Casimir inequalities for the spin-(1, ½) Heisenberg comb

Each cell n ∈ ℤ has spins aₙ and bₙ of lengths 1 and ½ (ħ = 1), and

H = Σₙ [aₙ·aₙ₊₁ − aₙ·bₙ].

Bound the ground-state energy per cell, e, in exact rationals by adding angular momenta.

Bounds and percentage ranges are rounded outwards (lower ends down, upper ends up), but a fraction's decimal after ≈ is rounded to the nearest. The gap and percentages come from the printed bounds.

Averaged over n, let x = ⟨aₙ·aₙ₊₁⟩ and y = ⟨aₙ·bₙ⟩, so that e = x − y. A block here is two groups of spins, with one coupling inside each and one between them. The pairs in a group of total length A add up to [A(A + 1) − Σs(s + 1)]/2, and groups of lengths A ≥ B have a scalar product in [−B(A + 1), AB]. A block's lowest level is a linear inequality on the means, and a linear program combines these.

Single bonds give x ≥ −2 and y ≤ 1/2, so e ≥ −2 − 1/2 = −5/2 = −2.5.

Blocks of three spins:
- a₂·(a₁ + a₃) ≥ −1×(2 + 1), so x ≥ −3/2 (the last optimum had −2).
Then e = x − y ≥ −3/2 − 1/2 = −2. An optimal point is x = −3/2, y = 1/2. Such blocks of four, five or six gain nothing in x and y alone.

All two-group blocks of up to six among seven consecutive spins (ordered a₁, b₁, a₂, …), with 10 unknowns, stay at −2.

From above, take products of blocks in which two groups at full length are coupled to their least total spin. The projection theorem gives the moments, and a bond between blocks has their product. Periods of 1, 2, 3 and 4 cells were searched.
- Single spins, repeated every two cells: point a₁, b₁ up and a₂, b₂ down. Then x = −1 and y = 1/2, so e ≤ −3/2 = −1.5.
- Pairs: nothing lower was found.
- Up to five spins, repeated every four cells: couple a₂ + b₂ + a₄ + b₄ (spin 3) with a₃ to total spin 2, pointing down, so that, for example, ⟨a₂·a₃⟩ = −4/3, ⟨b₂·a₃⟩ = −2/3, ⟨aᶻ₂⟩ = −8/9, ⟨bᶻ₂⟩ = −4/9 and ⟨aᶻ₃⟩ = 2/3; point a₁, b₁, b₃ up. Then x = (−2×8/9 − 2×4/3)/4 = −10/9 and y = (3×1/2 + 1/3)/4 = 11/24, so e ≤ −113/72 ≈ −1.5694.

Numerically, locally translation-invariant density matrices on 9 spins certify e ≥ −1.851 (2 s for the best cluster tried), and a matrix-product state of bond dimension 32 certifies e ≤ −1.805 (0.6 s). The gap between the rational bounds −2 and −113/72 is 0.431, about 24% of |e| ≈ 1.805. By the numerical bounds, the rational lower bound's own error is 34 to 46% of that gap.

The matrix-product state has x = −1.334 and y = 0.471 (uncertified). Its excess over −2 is the sum of each inequality's slack times its multiplier:

inequality | slack | multiplier | product
x ≥ −3/2 | 0.166 | 1 | 0.166
y ≤ 1/2 | 0.029 | 1 | 0.029

These products, from the rounded means, add up to 0.195.